Two unequal rooms joined by two doors

The hard box 0 < x < 17, 0 < y < 10 has a thin hard wall at x = 10, open for 0 < y < 2 and 6 < y < 10. Bound the lowest levels of the continuum −∇².

Bounds, including those on the lowest level's shift, are rounded outwards (lower ones down, upper ones up). Gaps, percentages and the shift come from the printed numbers.

Without the wall, the first levels are 389π²/28900 = 0.1328 and 689π²/28900 = 0.2353. With the doors shut, the first is π²/50 = 0.1973921. At energy E, the mode sin qy with q = mπ/10 has κ = √(q² − E), and with unit value at the wall and zero at both ends, its slope drops there by D = κ(coth 10κ + coth 7κ).

Weinstein's method lowers the levels by relaxing ψ = 0 on the wall to the single condition ∫gψ dy = 0. Take g = 1 on (2, 2.25), 1 on (2.25, 5.75) and 4 on (5.75, 6), so that G = ∫g sin qy dy = [cos(2q) + 3 cos(23q/4) − 4 cos(6q)]/q. At E = 0.191:

m | κ | D | G | G²/D ≤
1 | 0.3038157i | −3.1155 | 4.2805 | −5.881
2 | 0.45142 | 0.9046 | 1.388 | 2.130
3 | 0.8350 | 1.670 | −1.694 | 1.719
4 | 1.178 | 2.356 | −0.224 | 0.022
5 | 1.509 | 3.018 | 0.1454 | 0.008
6 | 1.8336 | 3.667 | −1.334 | 0.486
7 | 2.1553 | 4.311 | −0.252 | 0.015
8 | 2.475 | 4.950 | 1.042 | 0.220
9 | 2.7935 | 5.587 | −0.181 | 0.006
10 | 3.111 | 6.222 | −0.280 | 0.013

The later terms add at most 0.822, for a total of at most −0.44. A negative total means that the constraint removes the one level below E, so λ₁ ≥ 0.191. From above, let ψ solve −∇²ψ = Eψ in each room. Across the doors it is piecewise linear, with 0 at the ends and 1 at 1, 1 at 1.5, 5 at 6.5 and 6 at 8. Its transform is F = [sin(q) + 2 sin(3q/2) − 2 sin(2q) − 10 sin(6q) + 28/3 sin(13q/2) + 11/3 sin(8q)]/q². At E = 0.193:

m | κ | D | F | F²D ≤
1 | 0.30709i | −4.537 | 10.154 | −467.7
2 | 0.4492 | 0.9002 | −12.302 | 136.3
3 | 0.8338 | 1.668 | 9.893 | 163.3
4 | 1.1773 | 2.355 | −0.704 | 1.2
5 | 1.508 | 3.016 | −1.696 | 8.7
6 | 1.833 | 3.666 | 3.244 | 38.6
7 | 2.155 | 4.310 | 0.466 | 1.0
8 | 2.4746 | 4.949 | −1.039 | 5.4
9 | 2.793 | 5.586 | 0.353 | 0.7
10 | 3.1107 | 6.221 | 0.743 | 3.5

The later terms add at most 48.7, for a total of at most −60.3. This has the sign of ∫|∇ψ|² − Eψ², so λ₁ ≤ 0.193. With several functions of each kind the sums become matrices, whose negative eigenvalues count the levels. The first row below starts afresh, with a constant g on each piece of wall and a single hat function in each door, and later rows subdivide these, most finely near the wall's tips.

functions g, ψ | λ₁ | λ₂ | λ₃ | λ₄ | λ₁'s gap/shift | time
1, 2 | 0.1895 to 0.1939 | 0.277 to 0.290 | 0.420 to 0.465 | 0.4879 to 0.4919 | 80% | 0.2 s
6, 6 | 0.19167 to 0.19216 | 0.2836 to 0.2850 | 0.4519 to 0.4553 | 0.4906 to 0.4911 | 8.9% | 0.2 s
12, 13 | 0.19181 to 0.19193 | 0.2840 to 0.2844 | 0.4529 to 0.4536 | 0.4908 to 0.4910 | 2.2% | 0.3 s
22, 27 | 0.191856 to 0.191869 | 0.2841 to 0.2842 | 0.4531 to 0.4533 | 0.4908 to 0.4909 | 0.24% | 0.4 s

The shift of λ₁ from the shut room is 0.005523 to 0.005537, and the table divides by the first. That is 8.6% of what removing the wall would give, with 60% of it open.